29 free fermions in a polyomino of 15 squares

· A B C · D
E F G H I J
K L M N O ·

A to O are unit squares. Spinless fermions fill the lowest 29 levels λₙ of the continuum −∇² in their union, which has hard walls. Bound each level and the total energy. Which level is sin πx sin πy?

Bounds are rounded outwards (lower ones down, upper ones up). Gaps and percentages come from the printed bounds.

With area 15, the Li–Yau bound on the sum is 2π×29²/15 ≥ 352.2. Cutting the region into rectangles, and freeing each side that isn't entirely wall, lowers every level. A rectangle's levels are π² times the sum of (half-waves/length)² along x and y:

piece | size | hard on | levels/π²
ABC | 3×1 | left, right, top | (1/3)² + (1/2)² = 13/36; (2/3)² + (1/2)² = 25/36; 1 + (1/2)² = 5/4; (4/3)² + (1/2)² = 73/36; (1/3)² + (3/2)² = 85/36; too high: (2/3)² + (3/2)² = 97/36
DJ | 1×2 | right, bottom, top | (1/2)² + (1/2)² = 1/2; (1/2)² + 1 = 5/4; (1/2)² + (3/2)² = 5/2; (3/2)² + (1/2)² = 5/2; too high: (3/2)² + 1 = 13/4
EFGHIKLMNO | 5×2 | left, bottom | (1/10)² + (1/4)² = 29/400; (3/10)² + (1/4)² = 61/400; (1/2)² + (1/4)² = 5/16; (7/10)² + (1/4)² = 221/400; (1/10)² + (3/4)² = 229/400; (3/10)² + (3/4)² = 261/400; (1/2)² + (3/4)² = 13/16; (9/10)² + (1/4)² = 349/400; (7/10)² + (3/4)² = 421/400; (11/10)² + (1/4)² = 509/400; (9/10)² + (3/4)² = 549/400; (1/10)² + (5/4)² = 629/400; (3/10)² + (5/4)² = 661/400; (13/10)² + (1/4)² = 701/400; (11/10)² + (3/4)² = 709/400; (1/2)² + (5/4)² = 29/16; (7/10)² + (5/4)² = 821/400; (13/10)² + (3/4)² = 901/400; (3/2)² + (1/4)² = 37/16; (9/10)² + (5/4)² = 949/400; too high: (11/10)² + (5/4)² = 1109/400

Hard partitions raise every level:

piece | size | levels/π²
ABC | 3×1 | (1/3)² + 1 = 10/9; (2/3)² + 1 = 13/9; 1 + 1 = 2; (4/3)² + 1 = 25/9; too high: (5/3)² + 1 = 34/9
DJ | 1×2 | 1 + (1/2)² = 5/4; 1 + 1 = 2; 1 + (3/2)² = 13/4; too high: 2² + (1/2)² = 17/4
EFGHIKLMNO | 5×2 | (1/5)² + (1/2)² = 29/100; (2/5)² + (1/2)² = 41/100; (3/5)² + (1/2)² = 61/100; (4/5)² + (1/2)² = 89/100; (1/5)² + 1 = 26/25; (2/5)² + 1 = 29/25; 1 + (1/2)² = 5/4; (3/5)² + 1 = 34/25; (4/5)² + 1 = 41/25; (6/5)² + (1/2)² = 169/100; 1 + 1 = 2; (7/5)² + (1/2)² = 221/100; (1/5)² + (3/2)² = 229/100; (2/5)² + (3/2)² = 241/100; (6/5)² + 1 = 61/25; (3/5)² + (3/2)² = 261/100; (8/5)² + (1/2)² = 281/100; (4/5)² + (3/2)² = 289/100; (7/5)² + 1 = 74/25; 1 + (3/2)² = 13/4; (9/5)² + (1/2)² = 349/100; (8/5)² + 1 = 89/25; too high: (6/5)² + (3/2)² = 369/100

Crouzeix–Raviart levels μₙ on triangles of diameter at most h give 1/λₙ ≤ 1/μₙ + (0.1893h)² (Liu). This proves λ₃₆ ≥ 38.7, which lets the Lehmann–Goerisch method turn 35 piecewise polynomial Ritz functions into lower bounds. Level by level, there are four lower bounds and two upper ones:

n | ≥ cut | ≥ enclosing 6×3 box | ≥ Liu | ≥ Lehmann | ≤ Ritz | ≤ partitioned
1 | 0.71 | 1.37 | 1.77 | 1.77813 | 1.77814 | 2.87
2 | 1.50 | 2.19 | 3.43 | 3.45151 | 3.45152 | 4.05
3 | 3.08 | 3.56 | 4.76 | 4.77842 | 4.77843 | 6.03
4 | 3.56 | 4.66 | 5.92 | 5.94842 | 5.94843 | 8.79
5 | 4.93 | 5.48 | 6.92 | 6.95168 | 6.95170 | 10.27
6 | 5.45 | 5.48 | 8.49 | 8.55700 | 8.55703 | 10.97
7 | 5.65 | 6.85 | 9.85 | 9.92568 | 9.92571 | 11.45
8 | 6.43 | 7.95 | 10.09 | 10.15585 | 10.15587 | 12.34
9 | 6.85 | 8.77 | 11.15 | 11.21530 | 11.21531 | 12.34
10 | 8.01 | 10.14 | 11.94 | 12.01380 | 12.01382 | 13.43
11 | 8.61 | 10.96 | 12.49 | 12.56684 | 12.56686 | 14.26
12 | 10.38 | 10.96 | 14.83 | 14.91750 | 14.91751 | 16.19
13 | 12.33 | 11.24 | 15.22 | 15.32678 | 15.32680 | 16.68
14 | 12.33 | 12.33 | 15.47 | 15.59004 | 15.59007 | 19.74
15 | 12.55 | 14.25 | 17.56 | 17.68042 | 17.68044 | 19.74
16 | 13.54 | 14.25 | 18.29 | 18.45666 | 18.45668 | 19.74
17 | 15.51 | 14.53 | 19.60 | 19.73920 | 19.73921 | 21.82
18 | 16.30 | 16.72 | 19.85 | 20.06768 | 20.06776 | 22.61
19 | 17.29 | 17.82 | 20.87 | 21.07126 | 21.07130 | 23.79
20 | 17.49 | 17.82 | 21.06 | 21.26532 | 21.26536 | 24.09
21 | 17.88 | 18.64 | 23.47 | 23.74188 | 23.74200 | 25.76
22 | 20.01 | 18.64 | 24.09 | 24.33206 | 24.33220 | 27.42
23 | 20.25 | 19.73 | 25.96 | 26.26126 | 26.26150 | 27.74
24 | 22.23 | 20.01 | 26.01 | 26.30331 | 26.30352 | 28.53
25 | 22.82 | 21.93 | 26.95 | 27.27114 | 27.27143 | 29.22
26 | 23.30 | 21.93 | 27.95 | 28.33533 | 28.33555 | 32.08
27 | 23.41 | 23.30 | 28.55 | 28.90143 | 28.90188 | 32.08
28 | 24.67 | 23.30 | 29.42 | 29.81919 | 29.81962 | 34.45
29 | 24.67 | 24.39 | 30.79 | 31.24307 | 31.24385 | 35.14

Below, bracketing sums the cut and partitioned columns, and the finer Liu row and the last row sum theirs. The other rows are separate runs. Rows with a polynomial degree use Lehmann–Goerisch and Ritz, on meshes that are plain or graded towards the re-entrant corners. Liu's totals are compared with the last upper bound.

method | size | total ≥ | total ≤ | gap/upper | time
bracketing | 3 and 3 pieces | 381 | 564 | 32% | –
Liu, h = 0.35 | 680 edges | 434.2 | – | 13% | 0.1 s
Liu, h = 0.088 | 11360 edges | 492.7 | – | 1.0% | 2.4 s
degree 2 | 201 functions | no bound, as Ritz value 35 is 39.39 | 520.0 | – | 30 ms
degree 3 | 481 functions | 494.0 | 499.1 | 1.0% | 90 ms
degree 3, graded | 889 functions | 495.8 | 498.5 | 0.54% | 0.1 s
degree 5, graded | 3721 functions | 497.6661 | 497.6695 | 0.00068% | 0.5 s

The function sin πx sin πy vanishes on every grid line, so 2π² = 19.739… is an exact level. Only the enclosure of λ₁₇ contains it, so it is that level, and simple. It has 15 nodal domains, where Courant's theorem allows 17.